Proving the ground-state spin of a seven-site cluster with nine bonds as the repulsion varies

The seven sites have one orbital each, and the nine bonds are 1–2–…–7, 1–5, 2–6 and 4–6. The Hamiltonian is H = −t Σ hᵢⱼ + U Σ nᵢ↑nᵢ↓, where hᵢⱼ = Σσ (c†ᵢσ cⱼσ + h.c.) hops along a bond. Here t = 1, so energies are in units of t.

E(S) is the finite model's lowest energy with four electrons and total spin S. Which spin is lowest at each point of 1.5 ≤ U ≤ 6?

Lower bounds are rounded down, intervals where the spin is proved are rounded inwards, and those that contain a crossing outwards. Percentages come from the printed intervals.

The one-electron levels are −2.829, −0.828, −0.618, −0.466, 0.782, 1.618 and 2.341, so four free electrons close a shell below a gap of 0.210. Values on a grid prove nothing in between, but each E is a minimum of functions linear in U, and so is concave. It therefore lies above the chord through any two lower bounds, between their points, and below the straight line ⟨H(U)⟩ of any one trial state, whose slope is that state's number of doubly occupied sites. The lower bounds below come from verified Cholesky factorizations (the numbers of multiplets are 196 for S = 0 and 210 for S = 1; 0.3 s in all), and the lines from the lowest state at each point, rounded upwards.

U | E(0) ≥ | line above E(0) | E(1) ≥ | line above E(1) | other spins ≥
1.5 | −6.6242 | −7.1479 + 0.3492U | −6.5734 | −7.0132 + 0.2933U | −4.7414
2.5 | −6.3214 | −6.978 + 0.2628U | −6.3139 | −6.8852 + 0.2286U | −4.7414
2.7 | −6.2702 | −6.943 + 0.2493U | −6.2693 | −6.8565 + 0.2176U | −4.7414
3 | −6.1983 | −6.8904 + 0.2308U | −6.2064 | −6.8125 + 0.2021U | −4.7414
4 | −5.9937 | −6.7181 + 0.1812U | −6.0268 | −6.663 + 0.1591U | −4.7414
6 | −5.7007 | −6.4085 + 0.118U | −5.7705 | −6.3857 + 0.1026U | −4.7414

The lines above E(1) from U = 4 and 6 meet at U ≈ 4.908, at a height of −5.8821. The nearest rival chord, under E(0), is at −5.8607 there and clears both ends too, so S = 1 on that whole interval. Between U = 3 and 2.7, the chord under E(0) minus the line −6.8125 + 0.2021U above E(1) goes from 0.0079 to −0.00337, which gives S = 1 from 3 down to 2.790. The points were chosen one at a time, each near the middle of a long stretch that was still open. Using every interval's chords and the lines from its two ends, they decide this much:

point added | proved | share of the range left open
1.5 and 6 | S = 0 on (1.5, 1.79); S = 1 on (5.33, 6) | 79%
4 | S = 0 on (1.5, 1.88); S = 1 on (3.65, 6) | 39%
3 | S = 0 on (1.5, 1.98); S = 1 on (2.91, 6) | 21%
2.5 | S = 0 on (1.5, 2.64); S = 1 on (2.83, 6) | 4.2%
2.7 | S = 0 on (1.5, 2.714); S = 1 on (2.756, 6) | 0.93%

The singlet and the triplet cross somewhere in 2.714 ≤ U ≤ 2.756. At U = 2.7 their lines' slopes are 0.2493 and 0.2176, so raising U favours the triplet.